BC¹⁰⁺ at a bond length of 6, lowest δ state: bounding the mean inverse distance from the nucleus of charge 5 from both sides by a moment bootstrap

An electron moves around two fixed nuclei on the z axis: A, of charge 6, at z = −3, and B, of charge 5, at z = 3. Its distances are a from A and b from B. E is the lowest level with angular momentum 2 about the z axis. In atomic units, without the constant Coulomb energy between A and B,
  H = −∇²/2 + V, with V = −6/a − 5/b.
Take it as known from a trial state that E ≤ −2.82006. The trial state's other means are not bounds, however. The task is to bound the mean inverse distance from the nucleus of charge 5 in the exact state, without a basis set.

The configurations are |a − b| ≤ 6 ≤ a + b. Let c = (a² + b² − 36)/(2ab), the cosine of the angle between the directions to A and B. The lowest state is unique and has no nodes beyond those that its symmetry forces, so it is χ times a function of a and b, where χ = (x + iy)². As ∇²χ = 0, ∇²(χf) = χΔf, where Δf = ∇²f + 2∇χ·∇f/χ. Then
  |∇a|² = 1, |∇b|² = 1, ∇a·∇b = c, Δa = 6/a, Δb = 6/b.
The quantity to bound is the mean of O = 1/b. In the trial state, which comes from a large variational calculation, this mean is about 0.166 (computed).

Let ψ be the lowest state, ⟨X⟩ the mean of X with weight |ψ|², and g = ∇ ln(ψ/χ). For any function f, ⟨f(H − E)⟩ = 0, which after integrating by parts reads
  ⟨f|g|²/2 + f(V − E) − Δf/4⟩ = 0.
For any vector field Y, integrating by parts gives
  ⟨Y·g + div Y/2⟩ = 0,
where div includes the weight |χ|², so that div(h∇v) = ∇h·∇v + hΔv. Here Y and ∇f must stay bounded near the charges, have no jumps, and grow at most like a power, so that no boundary term is left. The bootstrap keeps a few of these identities, forgets that they come from a wave function, and allows any probability distribution of the configuration and of g that satisfies them. The bound is the most extreme mean of any allowed distribution. An identity that this distribution already satisfies can't improve it alone. One that it violates may not either, if other distributions tie with it. To prove a bound, add the identities with multipliers, so that f and Y become sums. Completing the square in g gives
  ⟨f(V − E) − Δf/4 + div Y/2 − |Y|²/(2f)⟩ ≤ 0, provided that f ≥ 0.
As f ≥ 0, this stays true with E raised to −2.82006. Call the function in these brackets U. Then if O + U ≥ C everywhere, ⟨O⟩ ≥ C, and if O − U ≤ C everywhere, ⟨O⟩ ≤ C. “Proved” means that this was verified rigorously for all configurations by Bernstein subdivision. Proved bounds are rounded outwards. Limits are for ε → 0⁺, and a vanishing probability can still add to a mean that is large there. The distributions are rounded, so they meet even the kept identities only to within about 3% of their terms.

Each round scans a list of 27 simple identities (26 for the upper bound) for single additions, taking each f with its matching Y. It also looks for groups, by adding all the identities up to some degree and, if they gain, dropping the least useful in turn. It sets aside additions that gain too little, are numerically doubtful, or would bring more than 6 new identities or 14 in all. Of the rest it keeps the one with the largest estimate of ln(old gap/new gap)/(n + 1), even if another has a better bound. Here n is the number of identities added, and the gap is to the trial state's mean of O. Any other additions shown are picked afterwards, and only if their bounds are worse and don't nearly tie. The tests on the distributions also come afterwards, and play no part in the choice.

First the lower bound. Start with (1), (2) and (3):
  (1) f = 1: ⟨|g|²⟩/2 − 6⟨1/a⟩ − 5⟨1/b⟩ − E = 0.
  (2) Y = ∇a: ⟨∇a·g⟩ + 3⟨1/a⟩ = 0.
  (3) Y = ∇b: ⟨∇b·g⟩ + 3⟨1/b⟩ = 0.
With f = 0.2 and Y = 0.4∇a, ⟨O⟩ ≥ 0.164 is proved.
The allowed distribution with the smallest ⟨O⟩ is about this one (computed), which no wave function has:
  probability 0.598 at a = 2, b = 8 (on the axis, on the side of A), with g = −2∇a
  probability 0.35 at a = 1, b = 5 (between A and B, on the side of A), with g = −2∇a
  probability 0.039 at a = 3, b = 7 (on the side of A), with g = −2∇a
  probability 0.013 at a = 5, b = 1 (between A and B, on the side of B), with g = −2∇a

Round 1. Some of the candidate identities, tested on this distribution with E = −2.82006:
  (4) f = b: ⟨b|g|²⟩/2 − 3⟨1/b⟩/2 − 5 − 6⟨b/a⟩ − E⟨b⟩ = 0.
    Here the left side is 13.6 − 0.2 − 5.0 − 25.4 + 19.2 ≈ 2.2.
  (5) Y = b∇a: ⟨b∇a·g⟩ + 3⟨b/a⟩ + ⟨c⟩/2 = 0.
    Here the left side is −13.6 + 12.7 + 0.1 ≈ −0.8.
  (6) Y = b∇b: ⟨b∇b·g⟩ + 7/2 = 0.
    Here the left side is −6.33 + 3.50 ≈ −2.83.
  (7) Y = a∇a: ⟨a∇a·g⟩ + 7/2 = 0.
    Here the left side is −3.46 + 3.50 ≈ 0.04.
  (8) f = a²: ⟨a²|g|²⟩/2 − 7/2 − 5⟨a²/b⟩ − 6⟨a⟩ − E⟨a²⟩ = 0.
    Here the left side is 6.8 − 3.5 − 3.7 − 10.4 + 9.6 ≈ −1.2.
  (9) Y = a²∇a: ⟨a²∇a·g⟩ + 4⟨a⟩ = 0.
    Here the left side is −6.84 + 6.91 ≈ 0.07.
  (10) Y = a²∇b: ⟨a²∇b·g⟩ + 3⟨a²/b⟩ + ⟨ac⟩ = 0.
    Here the left side is −3.80 + 2.23 + 0.84 ≈ −0.73.
  (11) f = ab: ⟨ab|g|²⟩/2 − 3⟨a/b⟩/2 − 3⟨b/a⟩/2 − 5⟨a⟩ − 6⟨b⟩ − ⟨c⟩/2 − E⟨ab⟩ = 0.
    Here the left side is 24.4 − 0.5 − 6.4 − 8.6 − 40.9 − 0.1 + 34.4 ≈ 2.3.
  (12) Y = ab∇a: ⟨ab∇a·g⟩ + 7⟨b⟩/2 + ⟨ac⟩/2 = 0.
    Here the left side is −24.4 + 23.9 + 0.4 ≈ −0.1.
  (13) Y = ab∇b: ⟨ab∇b·g⟩ + 7⟨a⟩/2 + ⟨bc⟩/2 = 0.
    Here the left side is −16.4 + 6.0 + 1.6 ≈ −8.8.
  (14) f = a: ⟨a|g|²⟩/2 − 3⟨1/a⟩/2 − 6 − 5⟨a/b⟩ − E⟨a⟩ = 0.
    Here the left side is 3.46 − 1.00 − 6.00 − 1.51 + 4.87 ≈ −0.18.
  (15) Y = a∇b: ⟨a∇b·g⟩ + 3⟨a/b⟩ + ⟨c⟩/2 = 0.
    Here the left side is −1.68 + 0.90 + 0.13 ≈ −0.65.
Adding identities to those kept so far would give (computed):
  (4), (5), (6) and (7): ⟨O⟩ ≥ 0.16560
  (8), (9) and (10): no gain (meaning under about 1% of what is left to gain)
  (11), (12) and (13): no gain
  (7), (14) and (15): no gain
Keep (4), (5), (6) and (7). Leaving one of them out would give, for example (computed):
  (4), (5) and (6) alone: ⟨O⟩ ≥ 0.16425
  (4), (5) and (7) alone: ⟨O⟩ ≥ 0.16514
With f = 0.17216 + 0.0485b and Y = (0.2366 − 0.0023a + 0.115b)∇a + (0.0472 + 0.0013b)∇b, ⟨O⟩ ≥ 0.16557 is proved.
The allowed distribution with the smallest ⟨O⟩ is about this one (computed), which no wave function has:
  probability 0.749 at a = 1.64, b = 5.93 (on the side of A), with g = −1.99∇a − 0.12∇b
  probability 0.16 at a = 1.53, b = 7.53 (on the axis, on the side of A), with g = −2.05∇a − 0.11∇b
  probability 0.069 at a = 0.65, b = 5.35 (between A and B, on the side of A), with g = −1.97∇a − 0.13∇b
  probability 0.022 at a = 10, b = 4 (on the axis, on the side of B), with g = −1.84∇a − 0.14∇b

Round 2. Some of the candidate identities, tested on this distribution with E = −2.82006:
  (8) as above.
    Here the left side is 9.3 − 3.5 − 4.7 − 10.4 + 13.0 ≈ 3.7.
  (9) as above.
    Here the left side is −9.25 + 6.95 ≈ −2.30.
  (10) as above.
    Here the left side is −5.74 + 2.83 + 0.54 ≈ −2.37.
  (14) as above.
    Here the left side is 3.55 − 1.00 − 6.00 − 1.52 + 4.90 ≈ −0.07.
  (15) as above.
    Here the left side is −1.26 + 0.91 + 0.09 ≈ −0.26.
Adding identities to those kept so far would give (computed):
  (8), (9) and (10): ⟨O⟩ ≥ 0.16564
  (14): ⟨O⟩ ≥ 0.16571
  (15): ⟨O⟩ ≥ 0.16565
Keep (14). With f = 0.18895 − 0.0024a + 0.05289b and Y = (0.2554 − 0.0073a + 0.126b)∇a + (0.05466 + 0.0012b)∇b, ⟨O⟩ ≥ 0.16569 is proved.
The allowed distribution with the smallest ⟨O⟩ is about this one (computed), which no wave function has:
  probability 0.738 at a = 1.58, b = 5.88 (on the side of A), with g = −1.98∇a − 0.12∇b
  probability 0.15 at a = 1.6, b = 7.6 (on the axis, on the side of A), with g = −2.05∇a − 0.11∇b
  probability 0.1 at a = 3.1, b = 5.5 (on the side of A), with g = −1.96∇a − 0.13∇b
  probability 0.012 at a = 0.15, b = 5.85 (between A and B, on the side of A), with g = −1.99∇a − 0.12∇b
  probability 0.019ε at a = 1/ε + 6, b = 1/ε (far away, on the axis, on the side of B), with g = −2.35∇a − 0.024∇b

Round 3. Some of the candidate identities, tested on this distribution with E = −2.82006:
  (11) as above.
    Here the left side tends to +∞.
  (12) as above.
    Here the left side tends to −∞.
  (13) as above.
    Here the left side tends to −∞.
  (16) f = b²: ⟨b²|g|²⟩/2 − 7/2 − 6⟨b²/a⟩ − 5⟨b⟩ − E⟨b²⟩ = 0.
    Here the left side tends to +∞.
  (17) Y = b²∇a: ⟨b²∇a·g⟩ + 3⟨b²/a⟩ + ⟨bc⟩ = 0.
    Here the left side tends to −∞.
  (15) as above.
    Here the left side is −0.942 + 0.860 + 0.096 ≈ 0.014.
  (8) as above.
    Here the left side tends to +∞.
  (9) as above.
    Here the left side tends to −∞.
  (10) as above.
    Here the left side tends to −∞.
  (18) Y = b²∇b: ⟨b²∇b·g⟩ + 4⟨b⟩ = 0.
    Here the left side tends to −∞.
Adding identities to those kept so far would give (computed):
  (11), (12) and (13): ⟨O⟩ ≥ 0.16574
  (15): no gain
  (8), (9) and (10): ⟨O⟩ ≥ 0.16572
  (16), (17) and (18): ⟨O⟩ ≥ 0.16582
Keep (16), (17) and (18). Leaving one of them out would give, for example (computed):
  (16) and (17) alone: ⟨O⟩ ≥ 0.16581
With f = 0.224629 − 0.005a + 0.0538b + 0.00007b² and Y = (0.30228 − 0.0128a + 0.133b − 0.00008b²)∇a + (0.0591 + 0.0018b − 0.00007b²)∇b, ⟨O⟩ ≥ 0.16581 is proved.
The allowed distribution with the smallest ⟨O⟩ is about this one (computed), which no wave function has:
  probability 0.485 at a = 1.51, b = 5.85 (on the side of A), with g = −1.98∇a − 0.13∇b
  probability 0.35 at a = 2, b = 6.97 (on the side of A), with g = −2.02∇a − 0.12∇b
  probability 0.15 at a = 2.05, b = 4.99 (on the side of A), with g = −1.94∇a − 0.14∇b
  probability 0.015 at a = 0.15, b = 6.15 (on the axis, on the side of A), with g = −2∇a − 0.12∇b

Round 4. Some of the candidate identities, tested on this distribution with E = −2.82006:
  (15) as above.
    Here the left side is −0.908 + 0.863 + 0.093 ≈ 0.048.
  (8) as above.
    Here the left side is 6.4 − 3.5 − 2.6 − 10.5 + 8.8 ≈ −1.4.
  (9) as above.
    Here the left side is −6.32 + 6.97 ≈ 0.65.
  (10) as above.
    Here the left side is −1.73 + 1.55 + 0.34 ≈ 0.16.
  (11) as above.
    Here the left side is 22.0 − 0.4 − 6.1 − 8.7 − 36.7 − 0.09 + 30.2 ≈ 0.2.
  (12) as above.
    Here the left side is −21.6 + 21.4 + 0.2 ≈ 0.0.
  (13) as above.
    Here the left side is −6.49 + 6.10 + 0.69 ≈ 0.30.
Adding identities to those kept so far would give (computed):
  (15): ⟨O⟩ ≥ 0.165830
  (8), (9) and (10): ⟨O⟩ ≥ 0.165829
  (11), (12) and (13): ⟨O⟩ ≥ 0.165839
  (8), (9) and (15): ⟨O⟩ ≥ 0.165916
Keep (8), (9) and (15). Leaving one of them out would give, for example (computed):
  (8) and (15) alone: ⟨O⟩ ≥ 0.165843
  (9) and (15) alone: ⟨O⟩ ≥ 0.165850
With f = 0.30221 + 0.001a + 0.03315b − 0.002a² + 0.00215b² and Y = (0.5516 − 0.0014a + 0.071b − 0.005a² + 0.005b²)∇a + (0.02753 + 0.0119a + 0.00492b − 0.00004b²)∇b, ⟨O⟩ ≥ 0.16591 is proved.

Now the upper bound. Start with (1), (2) and (3).
With f = 0.1 and Y = 0.2∇a + 0.5∇b, ⟨O⟩ ≤ 2.17 is proved.

Round 1. Adding identities to those kept so far would give (computed):
  (4), (5) and (6): ⟨O⟩ ≤ 0.60
  (8), (9) and (10): ⟨O⟩ ≤ 0.35
  (7), (14) and (15): ⟨O⟩ ≤ 0.50
  (16), (17) and (18): ⟨O⟩ ≤ 0.58
Keep (8), (9) and (10). Leaving one of them out would give, for example (computed):
  (8) and (9) alone: no gain
With f = 0.09 + 0.0292a² and Y = (0.2 + 0.003a²)∇a + (0.063a² − 0.03)∇b, ⟨O⟩ ≤ 0.362 is proved.
The allowed distribution with the largest ⟨O⟩ is about this one (computed), which no wave function has:
  probability 0.59 at a = 3.85, b = 9.85 (on the axis, on the side of A), with g = −0.47∇a − 1.73∇b
  probability 0.27 at a = 0.8, b = 5.2 (between A and B, on the side of A), with g = −1.86∇a − 0.095∇b
  probability 0.14 at a = 5.345, b = 0.655 (between A and B, on the side of B), with g = −0.31∇a − 1.91∇b
  probability 0.027ε at a = 6 + ε, b = ε (at B), with g = −0.27∇a − 1.96∇b

Round 2. Some of the candidate identities, tested on this distribution with E = −2.82006:
  (13) as above.
    Here the left side is −48.0 + 11.3 + 2.2 ≈ −34.5.
  (17) as above.
    Here the left side is −139 + 72 + 4 ≈ −63.
  (16) as above.
    Here the left side is 150 − 4 − 144 − 37 + 182 ≈ 147.
  (18) as above.
    Here the left side is −113 + 29 ≈ −84.
  (7) as above.
    Here the left side is −4.18 + 3.50 ≈ −0.68.
  (14) as above.
    Here the left side is 6.79 − 0.78 − 6.00 − 7.88 + 9.13 ≈ 1.26.
  (15) as above.
    Here the left side is −5.81 + 4.73 + 0.09 ≈ −0.99.
Adding identities to those kept so far would give (computed):
  (13): ⟨O⟩ ≤ 0.239
  (17): ⟨O⟩ ≤ 0.275
  (16), (17) and (18): ⟨O⟩ ≤ 0.242
  (7): ⟨O⟩ ≤ 0.341
  (7), (14) and (15): ⟨O⟩ ≤ 0.269
Keep (13). With f = 0.19 + 0.022a² and Y = (0.48 − 0.002a²)∇a + (0.01 + 0.055a² − 0.0065ab)∇b, ⟨O⟩ ≤ 0.242 is proved.
The allowed distribution with the largest ⟨O⟩ is about this one (computed), which no wave function has:
  probability 0.45 at a = 1.56, b = 6.47 (on the side of A), with g = −1.95∇a − 0.32∇b
  probability 0.26 at a = 1.5, b = 6.23 (on the side of A), with g = −1.99∇a − 0.3∇b
  probability 0.15 at a = 1.2, b = 4.8 (between A and B, on the side of A), with g = −2.15∇a − 0.23∇b
  probability 0.14 at a = 6.2, b = 1.47 (on the side of B), with g = −0.39∇a − 1.99∇b

Round 3. Some of the candidate identities, tested on this distribution with E = −2.82006:
  (15) as above.
    Here the left side is −2.58 + 2.40 + 0.07 ≈ −0.11.
  (12) as above.
    Here the left side is −17.3 + 19.1 + 0.2 ≈ 2.0.
  (6) as above.
    Here the left side is −3.67 + 3.50 ≈ −0.17.
Adding identities to those kept so far would give (computed):
  (15): no gain
  (12): ⟨O⟩ ≤ 0.214
  (6): no gain
Keep (12). With f = 0.225 + 0.024a² and Y = (0.45 − 0.003a² + 0.014ab)∇a + (0.07 + 0.06a² − 0.015ab)∇b, ⟨O⟩ ≤ 0.215 is proved.
The allowed distribution with the largest ⟨O⟩ is about this one (computed), which no wave function has:
  probability 0.936 at a = 1.63, b = 6 (on the side of A), with g = −2∇a − 0.29∇b
  probability 0.035 at a = 7.4, b = 2.7 (on the side of B), with g = −0.37∇a − 1.99∇b
  probability 0.027 at a = 5.37, b = 0.63 (between A and B, on the side of B), with g = −0.45∇a − 1.91∇b
  probability 0.001 at a = 13, b = 7 (on the axis, on the side of B), with g = −0.28∇a − 2.07∇b
  probability 0.001 at a = 6, b = 12 (on the axis, on the side of A), with g = −1.24∇a − 1.06∇b
  probability 0.061ε at a = ε, b = 6 + ε (at A), with g = −2∇a − 0.31∇b

Round 4. Some of the candidate identities, tested on this distribution with E = −2.82006:
  (5) as above.
    Here the left side is −11.6 + 11.5 + 0.06 ≈ −0.04.
  (7) as above.
    Here the left side is −3.38 + 3.50 ≈ 0.12.
  (4) as above.
    Here the left side is 12.2 − 0.3 − 5.0 − 23.0 + 16.2 ≈ 0.1.
  (6) as above.
    Here the left side is −3.43 + 3.50 ≈ 0.07.
  (15) as above.
    Here the left side is −1.69 + 1.75 + 0.06 ≈ 0.12.
Adding identities to those kept so far would give (computed):
  (5): no gain
  (7): no gain
  (4), (5) and (6): ⟨O⟩ ≤ 0.211
  (4), (5), (6), (7) and (15): ⟨O⟩ ≤ 0.198
Keep (4), (5), (6), (7) and (15). Leaving one of them out would give, for example (computed):
  (4), (5), (6) and (15) alone: ⟨O⟩ ≤ 0.210
  (4), (5), (6) and (7) alone: ⟨O⟩ ≤ 0.210
With f = 0.67 − 0.09b + 0.0168a² and Y = (1.53 − 0.25a − 0.21b + 0.008a² + 0.047ab)∇a + (−0.196 + 0.27a + 0.033b + 0.03a² − 0.05ab)∇b, ⟨O⟩ ≤ 0.2 is proved.

Together, 0.16591 ≤ ⟨O⟩ ≤ 0.2.